Barta's rule for spinless fermions on two tetrahedra that share a corner

The bonds ⟨ij⟩ are 1–2, 1–3, 1–4, 2–3, 2–4, 3–4, 4–5, 4–6, 4–7, 5–6, 5–7, 6–7. N fermions have H = Σ [V nᵢnⱼ − t(cᵢ†cⱼ + cⱼ†cᵢ)]. Does Barta's rule, that E₀ ≥ min Hψ/ψ for positive ψ, apply to the lowest level E₀ of the sector named? Enclose that level.
  (a) N = 2; t = 1; V = −4; odd under the site swap (1 5)(2 6)(3 7) and odd under the site swap (1 5)(2 7)(3 6)
  (b) N = 2; t = −1; V = −4 on 1–2, 1–3, 2–3, 5–6, 5–7, 6–7 and 6 elsewhere; even under the site swap (1 5)(2 6)(3 7) and odd under the site swap (1 5)(2 7)(3 6)
  (c) N = 2; t = −1; V = 3; even under the site swap (1 5)(2 6)(3 7) and odd under the site swap (1 5)(2 7)(3 6)
  (d) N = 2; t = 1; V = 1 on 1–2, 1–3, 2–3, 5–6, 5–7, 6–7 and 3 elsewhere; odd under the site swap (1 5)(2 6)(3 7) and odd under the site swap (1 5)(2 7)(3 6)

Bounds are rounded outwards (lower ones down, upper ones up). Percentages come from the rounded numbers as printed.

(a) Label each site by its occupation, and order the creation operators by site. A symmetry relabels them, and reordering gives a sign. The amplitudes (with their weights) are ψ₁ on 1100000 (4), ψ₂ on 1001000 (2), ψ₃ on 1000100 (1), ψ₄ on 1000010 (4), ψ₅ on 0101000 (4), ψ₆ on 0100010 (2), ψ₇ on 0100001 (2). Configurations unrelated to these vanish in this sector. The weight w counts the configurations that share an amplitude, up to a sign. H is symmetric for the squared norm Σ wψ², and ⟨H⟩ = Σ wψ(Hψ)/Σ wψ². Now
  (Hψ)₁ = −5ψ₁ − ψ₂ + ψ₅
  (Hψ)₂ = −2ψ₁ − 4ψ₂ − ψ₃ − 2ψ₄ − 2ψ₅
  (Hψ)₃ = −2ψ₂ − 4ψ₄
  (Hψ)₄ = −ψ₂ − ψ₃ − ψ₄ − ψ₅ − ψ₆ − ψ₇
  (Hψ)₅ = ψ₁ − ψ₂ − ψ₄ − 5ψ₅ − ψ₆ − ψ₇
  (Hψ)₆ = −2ψ₄ − 2ψ₅ − 2ψ₇
  (Hψ)₇ = −2ψ₄ − 2ψ₅ − 2ψ₆
The rule needs every off-diagonal element of H to be negative or zero. Around ψ₂ → ψ₁ → ψ₅ → ψ₂ the elements are −2, 1, −1. An odd number are positive, and changing the signs of amplitudes keeps the elements' product. So they cannot all be made negative, and the rule does not apply.

For an upper bound, ψ = (0, 7, 4, 4, 7, 4, 4) has Hψ = (0, −54, −30, −30, −54, −30, −30) and ⟨H⟩ = (−756 − 120 − 480 − 1512 − 240 − 240)/(98 + 16 + 64 + 196 + 32 + 32) = −558/73 ≤ −7.6438.

Making every off-diagonal element negative can only lower E₀, as replacing ψ by |ψ| shows, and then the rule holds. That matrix maps (7, 11, 5, 5, 10, 5, 5) to (−56, −93, −42, −41, −83, −40, −40), so E₀ ≥ −93/11 ≥ −8.4546. Completing squares keeps the signs:
  ⟨ψ|H + 8|ψ⟩ = (4/3)(3ψ₁ − ψ₂ + ψ₅)² + (1/2)(−ψ₂ + 4ψ₃ − 2ψ₄)² + (1/222)(37ψ₂ − 30ψ₄ − 16ψ₅)² + (−ψ₄ − ψ₅ + 4ψ₆ − ψ₇)² + (5/3)(−ψ₄ − ψ₅ + 3ψ₇)² + (10/2109)(−49ψ₄ + 38ψ₅)² + (150/19)ψ₄² ≥ 0,
so E₀ ≥ −8.

Hence −8 ≤ E₀ ≤ −7.6438, a gap of 9.8% of the trial energy's depth below the best unsymmetrized configuration (at −4). Numerically (uncertified) E₀ ≈ −7.6458, so the lower bound has over 99% of the slack.

(b) The amplitudes (with their weights) are ψ₁ on 1100000 (4), ψ₂ on 1000010 (4), ψ₃ on 0110000 (2), ψ₄ on 0101000 (4), ψ₅ on 0100001 (2). Now
  (Hψ)₁ = −5ψ₁ − ψ₃ − ψ₄
  (Hψ)₂ = −ψ₂ − ψ₄ − ψ₅
  (Hψ)₃ = −2ψ₁ − 4ψ₃ + 2ψ₄
  (Hψ)₄ = −ψ₁ − ψ₂ + ψ₃ + 5ψ₄ + ψ₅
  (Hψ)₅ = −2ψ₂ + 2ψ₄
Around ψ₃ → ψ₁ → ψ₄ → ψ₃ the elements are −2, −1, 1, so again the rule does not apply.

For an upper bound, ψ = (1, 0, 1, 0, 0) has Hψ = (−6, 0, −6, 0, 0) and ⟨H⟩ = (−24 − 12)/(4 + 2) = −6.

With its off-diagonal elements made negative, H maps (9, 1, 10, 2, 1) to (−57, −4, −62, −11, −6), so E₀ ≥ −19/3 ≥ −6.3334. Better,
  ⟨ψ|H + 6|ψ⟩ = 4(ψ₁ − ψ₃ − ψ₄)² + (4/3)(−ψ₂ + ψ₄ + 3ψ₅)² + (8/21)(7ψ₂ − ψ₄)² + (268/7)ψ₄² ≥ 0,
so E₀ ≥ −6. The bounds meet, so E₀ = −6.

(c) Now
  (Hψ)₁ = 2ψ₁ − ψ₃ − ψ₄
  (Hψ)₂ = −ψ₂ − ψ₄ − ψ₅
  (Hψ)₃ = −2ψ₁ + 3ψ₃ + 2ψ₄
  (Hψ)₄ = −ψ₁ − ψ₂ + ψ₃ + 2ψ₄ + ψ₅
  (Hψ)₅ = −2ψ₂ + 2ψ₄
Around ψ₃ → ψ₁ → ψ₄ → ψ₃ the elements are −2, −1, 1, so again the rule does not apply.

For an upper bound, ψ = (0, 1, 0, 0, 1) has Hψ = (0, −2, 0, 0, −2) and ⟨H⟩ = (−8 − 4)/(4 + 2) = −2.

With its off-diagonal elements made negative, H maps (2, 9, 3, 5, 10) to (−4, −24, −5, −14, −28), so E₀ ≥ −14/5 = −2.8. Better,
  ⟨ψ|H + 2|ψ⟩ = 4(ψ₂ − ψ₄ − ψ₅)² + (4/3)(−ψ₁ + ψ₃ + 3ψ₄)² + (4/33)(11ψ₁ − 2ψ₃)² + (90/11)ψ₃² ≥ 0,
so E₀ ≥ −2. The bounds meet, so E₀ = −2.

(d) The amplitudes (with their weights) are ψ₁ on 1100000 (4), ψ₂ on 1001000 (2), ψ₃ on 1000100 (1), ψ₄ on 1000010 (4), ψ₅ on 0101000 (4), ψ₆ on 0100010 (2), ψ₇ on 0100001 (2). Now
  (Hψ)₁ = −ψ₂ + ψ₅
  (Hψ)₂ = −2ψ₁ + 3ψ₂ − ψ₃ − 2ψ₄ − 2ψ₅
  (Hψ)₃ = −2ψ₂ − 4ψ₄
  (Hψ)₄ = −ψ₂ − ψ₃ − ψ₄ − ψ₅ − ψ₆ − ψ₇
  (Hψ)₅ = ψ₁ − ψ₂ − ψ₄ + 2ψ₅ − ψ₆ − ψ₇
  (Hψ)₆ = −2ψ₄ − 2ψ₅ − 2ψ₇
  (Hψ)₇ = −2ψ₄ − 2ψ₅ − 2ψ₆
Around ψ₂ → ψ₁ → ψ₅ → ψ₂ the elements are −2, 1, −1, so again the rule does not apply.

For an upper bound, ψ = (0, 1, 2, 2, 1, 2, 2) has Hψ = (0, −5, −10, −10, −5, −10, −10) and ⟨H⟩ = (−10 − 20 − 80 − 20 − 40 − 40)/(2 + 4 + 16 + 4 + 8 + 8) = −5.

With its off-diagonal elements made negative, H maps (3, 7, 12, 12, 7, 12, 12) to (−14, −35, −62, −62, −32, −62, −62), so E₀ ≥ −31/6 ≥ −5.1667. Better,
  ⟨ψ|H + 5|ψ⟩ = (4/5)(5ψ₁ − ψ₂ + ψ₅)² + (1/5)(−2ψ₂ + 5ψ₃ − 4ψ₄)² + (2/45)(18ψ₂ − 7ψ₄ − 4ψ₅)² + (2/5)(−2ψ₄ − 2ψ₅ + 5ψ₆ − 2ψ₇)² + (14/15)(−2ψ₄ − 2ψ₅ + 3ψ₇)² + (238/45)(ψ₄ − 2ψ₅)² ≥ 0,
so E₀ ≥ −5. The bounds meet, so E₀ = −5.